Sharing the kinetic energy among the terms of the potential 2r + r³

In the continuum in three dimensions, H = −∇² + V(r) (ħ = 1, mass ½), with V(r) = 2r + r³. Bound the lowest level E for ℓ = 0, ℓ = 1 and ℓ = 3 by splitting H into two one-term problems. Errors, in brackets, are relative to the kinetic energy.

Bounds are rounded outwards (lower ones down, upper ones up), and the scaled levels ε are rounded down. Errors come from the printed numbers.

Give each term a share x of T = −∇². The lowest level of a sum is at least the sum of the lowest levels, which by scaling are 2^(2/3) x^(1/3) ε for 2r and x^(3/5) ε for r³. Each ε is the level for coefficients of unit size. It depends on λ, where the centrifugal term is (λ² − ¼)/r². Validated node counts bound ε from below. The best shares make ⟨T⟩ equal in the pieces' own ground states. Next, λ²/r² can have its own shares y, so that a piece's kinetic part is proportional to x(−d²/dr² − 1/(4r²)) + yλ²/r², and its own λ is λ√(y/x). The best y make the pieces agree on ⟨1/r²⟩ too. Moments are uncertified, as is a piece's slack, which is its energy in the true state minus its lowest level. Errors are measured from the middle of the true level's interval.

For ℓ = 0, λ = 0.5, and the true level has 5.29537 < E < 5.29538, ⟨T⟩ ≈ 2.47 and ⟨1/r²⟩ ≈ 3.27. With ε = 2.3381 and 3.45056, equal shares give 2.9458 + 2.2765, or E ≥ 5.222 (3.0%), and ⟨T⟩ ≈ 1.96 and 2.73. Shares 0.355 and 0.645 give 2.6280 + 2.6523, or E ≥ 5.280 (0.62%), with ⟨T⟩ ≈ 2.47 and 2.47, and ⟨1/r²⟩ ≈ 3.56 and 3.11. With both kinds of share:
term | x | y | own λ | ε | level | ⟨1/r²⟩ | share of slack
2r | 0.32 | 0.42 | 0.57282 | 2.41934 | 2.62684 | 3.28 | 70%
r³ | 0.68 | 0.58 | 0.46177 | 3.35108 | 2.65883 | 3.28 | 30%
This sums to E ≥ 5.2856 (0.40%), so y removes 36% of the error. The radial function exp(−½(r/b)²) has ⟨H⟩ ≈ 1.5/b² + 2.25676b + 2.25676b³. At b = 0.778 that is 2.47818 + 1.75576 + 1.06273, so E ≤ 5.2967 (0.054%). The radial function exp(−½(r/b)^2.1) has ⟨H⟩ ≈ 1.626797/b² + 2.17454b + 1.98651b³. At b = 0.811 that is 2.47338 + 1.76355 + 1.05963, so E ≤ 5.2966 (0.050%).

For ℓ = 1, λ = 1.5, and the true level has 8.590443 < E < 8.590444, ⟨T⟩ ≈ 4.23 and ⟨1/r²⟩ ≈ 1.11. With ε = 3.36125 and 6.19185, equal shares give 4.235 + 4.085, or E ≥ 8.32 (6.4%), and ⟨T⟩ ≈ 2.82 and 4.90. Shares 0.273 and 0.727 give 3.4613 + 5.1138, or E ≥ 8.575 (0.37%), with ⟨T⟩ ≈ 4.23 and 4.22, and ⟨1/r²⟩ ≈ 1.18 and 1.08. With both kinds of share:
term | x | y | own λ | ε | level | ⟨1/r²⟩
2r | 0.22 | 0.31 | 1.7806 | 3.62079 | 3.46975 | 1.11
r³ | 0.78 | 0.69 | 1.4108 | 5.93764 | 5.11529 | 1.11
This sums to E ≥ 8.5850 (0.13%), so y removes 65% of the error. The radial function r exp(−½(r/b)^2.1) has ⟨H⟩ ≈ 2.7623715/b² + 2.8692714b + 3.869888b³. At b = 0.808 that is 4.2311592 + 2.3183713 + 2.0414205, so E ≤ 8.59096 (0.012%).

For ℓ = 3, λ = 3.5, and the true level has 15.439241 < E < 15.439242, ⟨T⟩ ≈ 8.02 and ⟨1/r²⟩ ≈ 0.503. With ε = 5.05092 and 12.2734, equal shares give 6.364 + 8.097, or E ≥ 14.46 (12%), and ⟨T⟩ ≈ 4.24 and 9.72. Shares 0.192 and 0.808 give 4.6255 + 10.7997, or E ≥ 15.425 (0.18%), with ⟨T⟩ ≈ 8.03 and 8.02, and ⟨1/r²⟩ ≈ 0.525 and 0.497. With both kinds of share:
term | x | y | own λ | ε | level | ⟨1/r²⟩
2r | 0.14 | 0.209 | 4.2764 | 5.63246 | 4.64259 | 0.502
r³ | 0.86 | 0.791 | 3.3567 | 11.8165 | 10.79414 | 0.503
This sums to E ≥ 15.4367 (0.032%), so y removes 82% of the error. The radial function r³ exp(−½(r/b)^2.1) has ⟨H⟩ ≈ 5.0923677/b² + 3.884724b + 8.547388b³. At b = 0.797 that is 8.016838 + 3.096125 + 4.327214, so E ≤ 15.44018 (0.012%).